Casimir bounds for Fe₆Mn₅ as an 11-site fragment of the face-centred cubic lattice

Sites 1, 2, 4, 5, 9, 10 are Fe³⁺ (s = 5/2); sites 3, 6, 7, 8, 11 are Mn³⁺ (s = 2). H = Σ J Sᵢ·Sⱼ over 25 bonds (model values, cm⁻¹):
J = 20 on 1–3, 1–6, 2–3, 2–7, 3–5, 4–8, 5–6, 5–7, 5–11, 6–9, 7–10, 9–11, 10–11
J = 12 on 3–8, 8–11
J = 10 on 1–5, 2–5, 5–9, 5–10
J = 6 on 3–6, 3–7, 6–8, 6–11, 7–8, 7–11
Bound E₀, the lowest of its 1.5×10⁸ energies, by splitting H into solvable pieces.

Bounds, including those in the coupled state's steps, are rounded outwards (lower ones down, upper ones up). Gaps, the slack and its shares come from the printed numbers.

If H is a sum of pieces, E₀ is at least the sum of their lowest eigenvalues. S(A) sums the spins on the sites A, so S(A)² = Σ s(s+1) + 2Σ Sᵢ·Sⱼ. Two such spins of sizes a and b, coupled to c (written a ⊗ b → c), have S(A)·S(B) = [c(c+1) − a(a+1) − b(b+1)]/2. Images are under the 4 symmetries generated by (1 2)(6 7)(9 10) and (1 9)(2 10)(3 11).

Minimizing each bond, E₀ ≥ −13×20×2×(5/2 + 1) − 4×10×(5/2)×(5/2 + 1) − 6×6×2×(2 + 1) − 2×12×2×(2 + 1) = −2530. That would need S₅·S(1,2,3,6,7,9,10,11) = −4×8.75 − 4×7 = −63, below its minimum −47.5.

A star is a site with some of its neighbours. A linear program shares the couplings among stars:
  5 S₅·S(1,2,3,6,7,9,10,11) ≥ −5×(5/2)×(18 + 1) = −237.5
  6 S₃·S(1,2,5,6,7,8) ≥ −6×2×(27/2 + 1) = −174; likewise S₁₁·S(5…10)
  6 S₈·S(3,4,6,7,11) ≥ −6×2×(21/2 + 1) = −138
  5 S₁·S(3,5,6) ≥ −5×(5/2)×(13/2 + 1) = −93.75; likewise S₂·S(3,5,7), S₉·S(5,6,11) and S₁₀·S(5,7,11)
  9 S₃·S(1,2,5) ≥ −9×2×(15/2 + 1) = −153; likewise S₁₁·S(5,9,10)
  15 S₆·S(1,5,9) ≥ −15×2×(15/2 + 1) = −255; likewise S₇·S(2,5,10)
  14 S₄·S₈ ≥ −14×2×(5/2 + 1) = −98
Pairs in several pieces get their full J: 9 + 6 + 5 = 20 on 1–3, 3–5; 2×5 = 10 on 1–5; 15 + 5 = 20 on 1–6, 5–6; 2×6 = 12 on 3–8; 14 + 6 = 20 on 4–8 (and pairs equivalent by symmetry). So E₀ ≥ −237.5 − 2×174 − 138 − 4×93.75 − 2×153 − 2×255 − 98 = −2012.5. No weights do better: ⟨Sᵢ·Sⱼ⟩ = −5.9375 on 1–3; −6.8125 on 1–5; −6 on 1–6; −5.125 on 3–5; −4 on 3–6, 3–8, 6–8; −7 on 4–8; −5 on 5–6 (and images) obeys all such inequalities at this energy. But it makes S(1,3,5,6)² = 29.5 + 2×(−5.9375 − 6.8125 − 6 − 5.125 − 4 − 5) = −36.25, below its minimum 0.

Adding triangles and tetrahedra:
  6 S₈·S(3,4,6,11) ≥ −6×2×(17/2 + 1) = −114; likewise S₈·S(3,4,7,11)
  5 S(1,3,5,6)² ≥ 0; likewise S(2,3,5,7)², S(5,6,9,11)² and S(5,7,10,11)²
  10 S₃·S(1,2) ≥ −10×2×(5 + 1) = −120; likewise S₁₁·S(9,10)
  10 S₆·S(1,9) ≥ −10×2×(5 + 1) = −120; likewise S₇·S(2,10)
  −4 S₃·S₆ ≥ −4×2×2 = −16; likewise S₃·S₇, S₆·S₁₁ and S₇·S₁₁
  8 S₄·S₈ ≥ −8×2×(5/2 + 1) = −56
Pairs in several pieces get their full J: 2×10 = 20 on 1–3, 1–6, 3–5, 5–6; 10 − 4 = 6 on 3–6; 2×6 = 12 on 3–8; 8 + 2×6 = 20 on 4–8 (and pairs equivalent by symmetry). Subtract the squares' s(s+1) terms, 40×6 + 40×8.75 = 590. So E₀ ≥ −2×114 − 2×120 − 2×120 − 4×16 − 56 − 590 = −1418. Bicliques such as S(3,5)·S(1,2,6,7) gain nothing.

Any state's mean energy bounds E₀ from above. A collinear state with 3, 4, 6, 7, 11 down frustrates 1–5, 2–5, 3–6, 3–7, 5–9, 5–10, 6–11, 7–11 and gives −13×100 − 2×48 − 2×24 + 4×24 + 4×62.5 = −1098. In a coupled state Sᵢ acts as gᵢS(A) (projection theorem), with g = 1 at first. Joining A to B adds the energy K times the product S(A)·S(B), where K = Σ J gᵢgⱼ over the bonds between them:
  Align S(1,5,9) to 15/2: g = 1/3, inner bonds 2×10×6.25 = 125.
  Align S(2,8) to 9/2: g = 4/9 for s = 2 and 5/9 for s = 5/2.
  Align S(3,4) to 9/2: g = 4/9 for s = 2 and 5/9 for s = 5/2.
  Align S(7,11) to 4: g = 1/2, inner bonds 6×4 = 24.
  S(1,5,9) with S₆, 15/2 ⊗ 2 → 11/2: product (35.75 − 63.75 − 6)/2 = −17, K = 3×20×(1/3) = 20, energy −340; g scales by (63.75 − 17)/35.75 = 17/13 and −4/13.
  S(1,5,6,9) with S(2,8), 11/2 ⊗ 9/2 → 10: product (110 − 35.75 − 24.75)/2 = 24.75, K = 10×(17/39)×(5/9) + 6×(−4/13)×(4/9) = 562/351, energy 3091/78; g scales by (35.75 + 24.75)/110 = 11/20 and 9/20.
  S(1,2,5,6,8,9) with S(3,4), 10 ⊗ 9/2 → 11/2: product (35.75 − 110 − 24.75)/2 = −49.5, K = 2×20×(187/780)×(4/9) + 20×(1/4)×(4/9) + 6×(−11/65)×(4/9) + 12×(1/5)×(4/9) + 20×(1/5)×(5/9) = 3272/351, energy −17996/39; g scales by (110 − 49.5)/35.75 = 22/13 and −9/13.
  S(1…6,8,9) with S₁₀, 11/2 ⊗ 5/2 → 8: product (72 − 35.75 − 8.75)/2 = 13.75, K = 10×(2057/5070) = 2057/507, energy < 55.8; g scales by (35.75 + 13.75)/72 = 11/16 and 5/16.
  S(1…6,8,9,10) with S(7,11), 8 ⊗ 4 → 4: product (20 − 72 − 20)/2 = −36, K > 18.395, energy < −662.2.
So E₀ ≤ 125 + 24 − 340 + 3091/78 − 17996/39 + 55.8 − 662.2 < −1219.2, with S = 4.

method | certified E₀ | relative gap to −1264.2
25 bonds | ≥ −2530.0 | 100%
+ 517 stars | ≥ −2012.5 | 59%
+ 24 triangles and tetrahedra | ≥ −1418.0 | 12%
+ 82 bicliques | ≥ −1418.0 | 12%
+ mixtures of S(A)², S(B)², S(A)·S(B) on pairs, ≤ 6 connected sites, stars or bicliques (0.2 s) | ≥ −1303.3 | 3.1%
SDP, ⟨O†O⟩ ≥ 0 for O linear in the spins (22 moments, <0.1 s) | ≥ −1605.9 | 27%
SDP, O quadratic (476 moments, 0.3 s) | ≥ −1267.3 | 0.25%
collinear | ≤ −1098.0 | 13%
coupled | ≤ −1219.2 | 3.6%
matrix-product state (80 multiplets kept, S = 4, 2 s) | ≤ −1264.2 | 0

Uncertified ⟨Sᵢ·Sⱼ⟩, averaged over images, in the matrix-product state (coupled state in brackets): −5.53 (−5.36) on 1–3, 5.77 (6.02) on 1–5, −5.59 (−5.55) on 1–6, −5.40 (−5.15) on 3–5, 3.72 (3.77) on 3–6, −3.89 (−4.29) on 3–8, −6.26 (−5.50) on 4–8, −5.41 (−5.34) on 5–6, −3.67 (−3.79) on 6–8. The last split's slack, −1264.2 + 1418 = 153.8, divides among its pieces by how far their means in that state (from unrounded correlations) exceed their minima:
piece | mean | minimum | share with images
5 S(1,3,5,6)² | 23.2 | 0 | 60%
10 S₃·S(1,2) | −110.6 | −120 | 12%
10 S₆·S(1,9) | −111.7 | −120 | 11%
6 S₈·S(3,4,6,11) | −106.3 | −114 | 10%
8 S₄·S₈ | −50.0 | −56 | 4%
−4 S₃·S₆ | −14.9 | −16 | 3%